Quantum bond vibrations in the dianion of calicene, C₈H₆²⁻

In a Su–Schrieffer–Heeger model without Coulomb terms, 10 π electrons in all, each of spin ½, move on 8 carbon atoms, bonded along 1–2–3–4–5–6–7–8–4, 1–3. The one-electron matrix h has −t on each of the 9 bonds, and each t is the coordinate of its own untruncated oscillator, with the potential (t − 1)²/κ and the quantum ω. In units of an unstrained bond's hopping, κ = 0.6 and ω = 0.1. Enclose the ground energy E, counted from the free oscillators' zero-point energy.

Bounds are rounded outwards (lower ones down, upper ones up), and both terms of a bond's energy are rounded so as to lower it. The tables' gaps come from the printed numbers.

At t = 1, det(x + h) = (x + 1)(x² + x − 1)(x⁵ − 2x⁴ − 5x³ + 9x² + 4x − 5). The occupied Hückel levels are −2.359, −1.816, −0.677, −0.618, 0.871, which before rounding give −9.196. A Lewis structure that doubles 1–2, 3–4, 5–6, at t = 1.6, gives E ≤ −3·2.6 = −7.8.

At any geometry the electrons' energy is at least −tr|X| + 2μ, with X = h − μ, and tr|X| ≤ tr(A + XA⁻¹X)/2 for every matrix A > 0. That is quadratic in the t's, so H lies above a set of softened harmonic oscillators. For μ = 0 and a diagonal A, each atom adds −A/2. A bond gains −ct², with c the mean of 1/A on its two atoms, and its ground energy is −c/(1 − κc) + (ω/2)(√(1 − κc) − 1).
A = 2.1, as in McClelland's bound, gives E ≥ −8·1.05 − 9(0.6667 + 0.0078) = −14.4705. Better, take A = 2 on the six atoms with two bonds and 2.4 on the two atoms with three bonds:
four bonds of type 2–2: c = 1/2, 1 − κc = 7/10, energy −0.7143 − 0.0082
four bonds of type 2–3: c = 11/24, 1 − κc = 29/40, energy −0.6322 − 0.0075
one bond of type 3–3: c = 5/12, 1 − κc = 3/4, energy −0.5556 − 0.0067
So E ≥ −(6·2 + 2·2.4)/2 − 4·0.7225 − 4·0.6397 − 1·0.5623 = −14.4111.

From above, relaxing the bonds to t = 1 + κp, with p the bond order, moves the levels to −3.02, −2.38, −1.01, −0.80, 0.87, at an elastic cost of 1.763. From the unrounded levels, that determinant gives E ≤ −10.932, and mixing in states with one phonon and one electron–hole pair gives E ≤ −10.973 (20 ms). The unrounded levels' HOMO–LUMO gap goes from 0.129 to 0.720. The tables give upper minus lower bound relative to the upper bound's gain over Hückel, here 1.777. The choice A = |X|, with μ at the Fermi level, makes the inequality exact at one geometry. At the relaxed one its diagonal is 1.62, 1.62, 1.72, 2.33, 1.93, 2.00, 2.00, 1.93. The first two rows are worked above, and the last bound is a separate certificate with a full matrix A.
A | E ≥ | gap
a number | −14.4705 | 197%
by number of bonds | −14.4111 | 193%
|X| with every t ≈ 1.31 | no bound: the oscillators are unstable | undefined
|X| at the relaxed geometry | no bound: the oscillators are unstable | undefined
optimized (40 ms) | −11.165 | 11%

The optimized A leaves frequencies of 0.11, 0.21, 0.55, 0.71, 0.72, 0.74, 0.79, 0.81, 0.84 times ω. Against the determinant it loses 0.233, 24% of that in the potential's minimum and 76% in zero-point energy, while the phonon admixture gains 0.041. Uncertified:
bonds | Hückel p | relaxed t | mean t in the lower bound
1–2 | 0.95 | 1.59 | 1.38
1–3, 2–3 | 0.15 | 1.06 | 1.14
3–4 | 0.60 | 1.34 | 1.31
4–5, 4–8 | 0.48 | 1.32 | 1.32
5–6, 7–8 | 0.54 | 1.33 | 1.36
6–7 | 0.69 | 1.42 | 1.40

one change | range of relaxed t | E ≥, relaxed A | E ≥, optimized A | E ≤ | gap
ω = 0.03 | as above | unstable | −11.038 | −10.945 | 5.3%
ω = 0.3 | as above | unstable | −11.488 | −11.036 | 25%
ω = 0.5 | as above | unstable | −11.768 | −11.085 | 36%
ω = 1 | as above | unstable | −12.367 | −11.175 | 60%
κ = 0.1 | 1.01 to 1.10 | −9.553 | −9.547 | −9.493 | 18%
κ = 0.2 | 1.03 to 1.19 | −9.888 | −9.875 | −9.788 | 15%
κ = 0.3 | 1.04 to 1.29 | unstable | −10.198 | −10.083 | 13%
κ = 1.2 | 0.60 to 1.98 | unstable | −13.135 | −12.789 | 9.6%
κ = 1.5 | 0.40 to 2.15 | unstable | −14.130 | −13.738 | 8.6%